The order of the low levels of Be₂H⁷⁺ (equilateral triangle, R = 1.5 bohr)

Two electrons move in the continuum around fixed nuclei: Be(1), Be(2) and H form an equilateral triangle of side R, where R = 1.5. In atomic units Ĥ = h₁ + h₂ + 1/r₁₂, with h = −∇²/2 − 4/r_Be(1) − 4/r_Be(2) − 1/r_H. Energies omit the nuclear repulsion, 2·4/1.5 + 16/1.5 = 16. The point group is C2v, with Be(1) at (0, 0.75, −0.14), Be(2) at (0, −0.75, −0.14) and H at (0, 0, 1.15). Levels are numbered 1¹A₁, 2¹A₁, … in each sector. How much of their order can be proved?

Bounds are rounded outwards (lower ones down, upper ones up). Gaps come from the printed numbers.

The states of h below −2.03 are counted by the eigenvalues above 1 of its Birman–Schwinger kernel. Expanding that in 1950 Sturmians, with a bound on the rest, shows that eigenvalue number 28 is at most 0.973, so there are only 27: 11×a₁ + 7×b₂ + 6×b₁ + 3×a₂. Gaussian orbitals |i⟩ approximate those, and 4×a₁ + b₁ + 3×b₂ + a₂ more allow for correlation. Bounds on their residuals prove h ≥ Σ eᵢ|i⟩⟨i| − 2.03(1 − P), where P projects on all 36. These are the main ones used below, with their radius about the centre of charge, their mean inverse distance from each kind of centre (which shows where they sit) and their e:

orbital | √⟨r²⟩ | ⟨1/r_Be(1)⟩ | ⟨1/r_H⟩ | e
1a₁ | 0.831 | 2.27 | 0.69 | −11.544
1b₂ | 0.866 | 2.40 | 0.67 | −11.188
2a₁ | 1.01 | 1.08 | 1.26 | −6.008
3a₁ | 1.11 | 1.08 | 0.66 | −5.477
1b₁ | 1.2 | 0.93 | 0.67 | −5.406
4a₁ | 1.6 | 0.82 | 0.62 | −4.556
2b₂ | 1.4 | 0.88 | 0.78 | −4.384

Without repulsion a configuration has its bare energy, the sum of its e. A state with an electron outside P is only known to lie above −11.544 − 2.03 = −13.574, a ceiling on every bound from these orbitals. Bazley's projection restores part of the repulsion: by Cauchy–Schwarz, 1/r₁₂ is at least the operator that is (Q r₁₂ Q)⁻¹ on a set Q of configurations and 0 elsewhere, so that replacement lowers every level. Here Q holds all 1296 products, and the true Ĥ in the same space gives upper bounds (50 s). Each gap is relative to the level's distance below the one-electron ion at −11.541.

level | leading configuration (uncertified) | its bare energy | lower | upper | gap
1¹A₁ | (1a₁)² 70% | −11.544 − 11.544 = −23.088 | −22.127 | −22.108 | 0.18%
1³B₂ | 1a₁ 1b₂ over 99% | −11.544 − 11.188 = −22.732 | −22.041 | −22.030 | 0.10%
1¹B₂ | 1a₁ 1b₂ 98% | −11.544 − 11.188 = −22.732 | −20.615 | −20.382 | 2.6%
2¹A₁ | (1b₂)² 69% | −11.188 − 11.188 = −22.376 | −20.519 | −20.295 | 2.6%
1³A₁ | 1a₁ 2a₁ 96% | −11.544 − 6.008 = −17.552 | −16.708 | −16.685 | 0.45%
3¹A₁ | 1a₁ 2a₁ 89% | −11.544 − 6.008 = −17.552 | −16.604 | −16.548 | 1.1%
2³B₂ | 1b₂ 2a₁ 96% | −11.188 − 6.008 = −17.196 | −16.362 | −16.339 | 0.48%
2¹B₂ | 1b₂ 2a₁ 86% | −11.188 − 6.008 = −17.196 | −16.285 | −16.240 | 0.96%
1³B₁ | 1a₁ 1b₁ 97% | −11.544 − 5.406 = −16.950 | −16.148 | −16.127 | 0.46%
2³A₁ | 1a₁ 3a₁ 96% | −11.544 − 5.477 = −17.021 | −16.144 | −16.117 | 0.59%
1¹B₁ | 1a₁ 1b₁ 96% | −11.544 − 5.406 = −16.950 | −16.081 | −16.043 | 0.84%
4¹A₁ | 1a₁ 3a₁ 88% | −11.544 − 5.477 = −17.021 | −16.011 | −15.925 | 2.0%
1³A₂ | 1b₂ 1b₁ 94% | −11.188 − 5.406 = −16.594 | −15.799 | −15.778 | 0.50%
3³B₂ | 1b₂ 3a₁ 93% | −11.188 − 5.477 = −16.665 | −15.799 | −15.771 | 0.66%
1¹A₂ | 1b₂ 1b₁ 90% | −11.188 − 5.406 = −16.594 | −15.790 | −15.765 | 0.59%
3¹B₂ | 1b₂ 3a₁ 83% | −11.188 − 5.477 = −16.665 | −15.700 | −15.625 | 1.8%
3³A₁ | 1a₁ 4a₁ 93% | −11.544 − 4.556 = −16.100 | −15.451 | −15.435 | 0.41%
5¹A₁ | 1a₁ 4a₁ 89% | −11.544 − 4.556 = −16.100 | −15.403 | −15.377 | 0.68%
4³B₂ | 1a₁ 2b₂ 38% | −11.544 − 4.384 = −15.928 | −15.234 | −15.218 | 0.44%
4¹B₂ | 1b₂ 4a₁ 47% | −11.188 − 4.556 = −15.744 | −15.231 | −15.217 | 0.38%
5³B₂ | 1a₁ 2b₂ 54% | −11.544 − 4.384 = −15.928 | −15.119 | −15.090 | 0.82%
5¹B₂ | 1a₁ 2b₂ 73% | −11.544 − 4.384 = −15.928 | −15.078 | −15.021 | 1.6%

The same calculation puts every other level at −14.975 or above, so exactly 12·1 + 10·3 = 42 states lie lower, counting each level's spin and spatial degeneracy. The proved order is 1¹A₁ < 1³B₂ < {1¹B₂, 2¹A₁} < 1³A₁ < 3¹A₁ < 2³B₂ < 2¹B₂ < {1³B₁, 2³A₁} < 1¹B₁ < 4¹A₁ < {1³A₂, 3³B₂, 1¹A₂} < 3¹B₂ < 3³A₁ < 5¹A₁ < {4³B₂, 4¹B₂} < 5³B₂ < 5¹B₂, with overlapping enclosures in braces. Repulsion puts 1¹A₂ below 3¹B₂, although 1b₂ 1b₁ starts 0.071 above 1b₂ 3a₁.

Separate Temple–Lehmann bounds with correlated Gaussians narrow 1¹A₁ to [−22.109873, −22.109846], 1³B₂ to [−22.0316505, −22.0316328], 1¹B₂ to [−20.3965025, −20.3964873] and 2¹A₁ to [−20.309009, −20.308935]. That sharpens the order to 1¹A₁ < 1³B₂ < 1¹B₂ < 2¹A₁ < 1³A₁ < 3¹A₁ < 2³B₂ < 2¹B₂ < {1³B₁, 2³A₁} < 1¹B₁ < 4¹A₁ < {1³A₂, 3³B₂, 1¹A₂} < 3¹B₂ < 3³A₁ < 5¹A₁ < {4³B₂, 4¹B₂} < 5³B₂ < 5¹B₂.

Where one configuration makes up at least half of both a triplet and a singlet of the same symmetry, the best of these enclosures test Hund's rule. The means are those of the pure configuration in each spin:

configuration | levels | ⟨r₁₂⟩ | ⟨1/r₁₂⟩ | singlet − triplet | lower level
1a₁ 1b₂ | 1³B₂, 1¹B₂ | 1.52, 0.550 | 0.698, 2.49 | [1.6351303, 1.6351632] | triplet
1a₁ 2a₁ | 1³A₁, 3¹A₁ | 1.29, 1.23 | 0.902, 1.10 | [0.081, 0.160] | triplet
1b₂ 2a₁ | 2³B₂, 2¹B₂ | 1.32, 1.25 | 0.893, 1.07 | [0.054, 0.122] | triplet
1a₁ 1b₁ | 1³B₁, 1¹B₁ | 1.36, 1.28 | 0.864, 0.992 | [0.046, 0.105] | triplet
1a₁ 3a₁ | 2³A₁, 4¹A₁ | 1.28, 1.21 | 0.928, 1.13 | [0.106, 0.219] | triplet
1b₂ 1b₁ | 1³A₂, 1¹A₂ | 1.35, 1.33 | 0.874, 0.951 | [−0.012, 0.034] | undecided
1b₂ 3a₁ | 3³B₂, 3¹B₂ | 1.30, 1.23 | 0.931, 1.08 | [0.071, 0.174] | triplet
1a₁ 4a₁ | 3³A₁, 5¹A₁ | 1.67, 1.64 | 0.722, 0.830 | [0.032, 0.074] | triplet
1a₁ 2b₂ | 5³B₂, 5¹B₂ | 1.56, 1.54 | 0.786, 0.886 | [0.012, 0.098] | triplet